Spin conditions in density-matrix bounds: FCuO, (10e, 7o)

The model geometry, chosen for the triplet, is linear, with these bond lengths in Å: Cu–O 1.71; Cu–F 1.74. H is the Coulomb Hamiltonian of 10 electrons in the 7 natural orbitals of a CASSCF/def2-SVP solution, averaged equally over ³A₂ and ¹A₂, with 18 inner orbitals (11 a₁, 1 a₂, 3 b₁, 3 b₂) kept full. This finite model is defined by its integrals in double precision, and its lower bounds say nothing about the continuum.

Orbitals (C2v labels; main atomic weights; outer means beyond the valence shells):
1 (a₁): Cu 3dσ
2 (a₁): σ on O; O 2p 83%
3 (b₁), 4 (b₂): π(Cu–O); Cu 3d 58%, O 2p 42%
5 (b₁), 6 (b₂): π*(Cu–O); O 2p 58%, Cu 3d 40%
7 (a₁): partly outer σ

The determinant Φ with occupations |2222110⟩ and unpaired spins up lies at −1812.6856 hartree. E is H's lowest triplet eigenvalue, in millihartree (mEh) from there, and −E will be called the correlation energy. How much does each way of imposing the spin tighten the lower bound, and can the bounds order the triplet and the singlet of this H?

Energy bounds are rounded outwards (lower ones down, upper ones up). The gaps and percentages that follow come from the printed numbers.

⟨H⟩ is linear in the one- and two-electron density matrices (the moments), so its minimum under conditions that every state obeys is a lower bound, here certified in interval arithmetic. The minimizing moments are called the optimum. With annihilators a, occupations n = a†a and their total N, ⟨B†B⟩ ≥ 0 for any linear combination B of monomials aa (D), a†a† (Q) or a†a (G). For aaa (T1) or a†aa (T2), the three-electron terms cancel in ⟨B†B + BB†⟩ ≥ 0. T2′ is ⟨B†B + CC†⟩ ≥ 0, where C is of type a†aa and B adds single annihilators to it.

Full CI (56 ³A₂ functions) gives a state Ψ with the leading weights |2222110⟩ 0.771, |2211220⟩ 0.210, |2022112⟩ 0.0058, |2011222⟩ 0.0028, |2112211⟩ 0.0025, |2121121⟩ 0.0025 and occupations 1.997, 1.976, 1.782, 1.782, 1.217, 1.217, 0.028. Ψ proves E ≤ −167.561 and is numerically exact, so a lower bound's gap to that is its own slack. The lowest singlet (¹A₂, led by |2222110⟩ 0.729, |2211220⟩ 0.254) is at most −157.302 and the lowest quintet (⁵B₁, led by |2221111⟩ 0.698, |2211211⟩ 0.299) is at most 338.8.

With only ⟨X(N − 10)⟩ = 0, for X = 1 or a†a, every spin is admitted. ⟨X(S_z − 1)⟩ = 0 admits every S ≥ 1. ⟨S²⟩ = 2 on spin-averaged moments admits mixtures, such as 2/3 singlet and 1/3 quintet (2/3×0 + 1/3×6 = 2). Those trial states give 2/3×(−157.302) + 1/3×338.8 ≈ 8.1, which is above E, so this mixture does no harm. One can also fix ⟨S²⟩ together with any S_z of the triplet. In the top component, S_z = 1, which is Ψ's and has 6 ↑ and 4 ↓ electrons, ⟨S₋S₊⟩ = 2 − 1×2 = 0, so ⟨XS₊⟩ = 0 as well.

Lower bounds on E, with gaps over the correlation energy:
imposed | moments | DQG | DQG+T1 | DQG+T1+T2′ | seconds | ⟨S²⟩ at DQG
no spin | 209 | −174.97 (4.4%) | −173.26 (3.4%) | −168.367 (0.48%) | 0.07/0.1/0.6 | 1.98
S², averaged | 209 | −174.92 (4.4%) | −173.00 (3.2%) | −168.353 (0.47%) | 0.06/0.1/0.6 | 2.00
S_z = 1 alone | 503 | −171.37 (2.3%) | −169.431 (1.1%) | −167.634 (0.044%) | 0.2/0.3/2.3 | 2.00
S², S_z = 0 | 503 | −173.74 (3.7%) | −172.68 (3.1%) | −168.146 (0.35%) | 0.2/0.4/2.5 | 2.00
S², S_z = 1, S₊ | 503 | −171.19 (2.2%) | −169.388 (1.1%) | −167.628 (0.040%) | 0.2/0.3/2.3 | 2.00

The top component closes 51% of the averaged DQG gap.

Even in the top component, the DQG optimum violates T1, for example on orbitals 1 [Cu 3dσ], 2 [σ on O] and 7 [partly outer σ]. Take B₁ = a₇↓a₂↑a₁↓ and B₂ = a₇↓a₂↓a₂↑ (braces are anticommutators).
rounded mean of | Ψ | DQG
{B₁†, B₁} = n₁↓n₂↑n₇↓ + (1−n₁↓)(1−n₂↑)(1−n₇↓) = 1 − n₁↓ − n₂↑ − n₇↓ + n₁↓n₂↑ + n₁↓n₇↓ + n₂↑n₇↓ | 0.0031 | 0.0032
{B₂†, B₂} = n₂↑n₂↓n₇↓ + (1−n₂↑)(1−n₂↓)(1−n₇↓) | 0.0017 | 0.0004
{B₁†, B₂} = −[n₂↑n₇↓ − (1−n₂↑)(1−n₇↓)]a†₁↓a₂↓ = (1 − n₂↑ − n₇↓)a†₁↓a₂↓ | 0.0015 | 0.0029
In the last column the cross term's size exceeds the Cauchy–Schwarz limit √(0.0032×0.0004) = 0.0011. For B = B₁ − B₂, ⟨B†B + BB†⟩ = 0.0032 + 0.0004 − 2×0.0029 = −0.0022, against 0.0018 in Ψ. Alone, this 2×2 block gives E ≥ −171.06, closing 3.6% of the gap.

There too, the DQG optimum violates T2, for example on orbitals 1 [Cu 3dσ], 2 [σ on O] and 7 [partly outer σ]. Take B₁ = a†₇↑a₇↓a₁↓ and B₂ = a†₇↑a₇↓a₂↓.
rounded mean of | Ψ | DQG
{B₁†, B₁} = n₁↓(1−n₇↑)n₇↓ + (1−n₁↓)n₇↑(1−n₇↓) = n₇↑ − n₁↓n₇↑ + n₁↓n₇↓ − n₇↑n₇↓ | 0.0028 | 0.0030
{B₂†, B₂} = n₂↓(1−n₇↑)n₇↓ + (1−n₂↓)n₇↑(1−n₇↓) | 0.0020 | 0.0002
{B₁†, B₂} = [(1−n₇↑)n₇↓ − n₇↑(1−n₇↓)]a†₁↓a₂↓ = −(n₇↑ − n₇↓)a†₁↓a₂↓ | −0.0018 | −0.0031
In the last column the cross term's size exceeds the Cauchy–Schwarz limit √(0.0030×0.0002) = 0.0008. For B = B₁ + B₂, ⟨B†B + BB†⟩ = 0.0030 + 0.0002 − 2×0.0031 = −0.0030, against 0.0012 in Ψ. Alone, this 2×2 block gives E ≥ −170.99, closing 5.5% of the gap.

With averaged moments, the DQG optimum violates T1, for example on orbitals 1 [Cu 3dσ], 2 [σ on O] and 7 [partly outer σ]. Take B₁ = a₇↑a₂↓a₁↑ and B₂ = a₇↑a₂↓a₂↑.
rounded mean of | averaged Ψ | DQG
{B₁†, B₁} = n₁↑n₂↓n₇↑ + (1−n₁↑)(1−n₂↓)(1−n₇↑) = 1 − n₁↑ − n₂↓ − n₇↑ + n₁↑n₂↓ + n₁↑n₇↑ + n₂↓n₇↑ | 0.0033 | 0.0021
{B₂†, B₂} = n₂↑n₂↓n₇↑ + (1−n₂↑)(1−n₂↓)(1−n₇↑) | 0.0018 | −0.0007
{B₁†, B₂} = [n₂↓n₇↑ − (1−n₂↓)(1−n₇↑)]a†₁↑a₂↑ = −(1 − n₂↓ − n₇↑)a†₁↑a₂↑ | −0.0016 | −0.0030
The last column's −0.0007 for B₂ is already impossible, and the cross term makes it worse. For B = B₁ + B₂, ⟨B†B + BB†⟩ = 0.0021 − 0.0007 − 2×0.0030 = −0.0046, against 0.0019 in the averaged Ψ.

The singlet is bounded with averaged moments and ⟨S²⟩ = 0. With the top component's bounds and the two trial energies, that encloses its height above the triplet.
conditions | singlet ≥ | at least | at most
DQG | −162.89 | −162.89 − (−167.561) = 4.671 | −157.302 − (−171.19) = 13.888
DQG+T1 | −162.01 | −162.01 − (−167.561) = 5.551 | −157.302 − (−169.388) = 12.086
DQG+T1+T2′ | −157.942 | −157.942 − (−167.561) = 9.619 | −157.302 − (−167.628) = 10.326
DQG proves that the triplet is the lower of the two in these orbitals, and the last rung pins the splitting to a width of 0.707, or 6.9% of the trial energies' difference.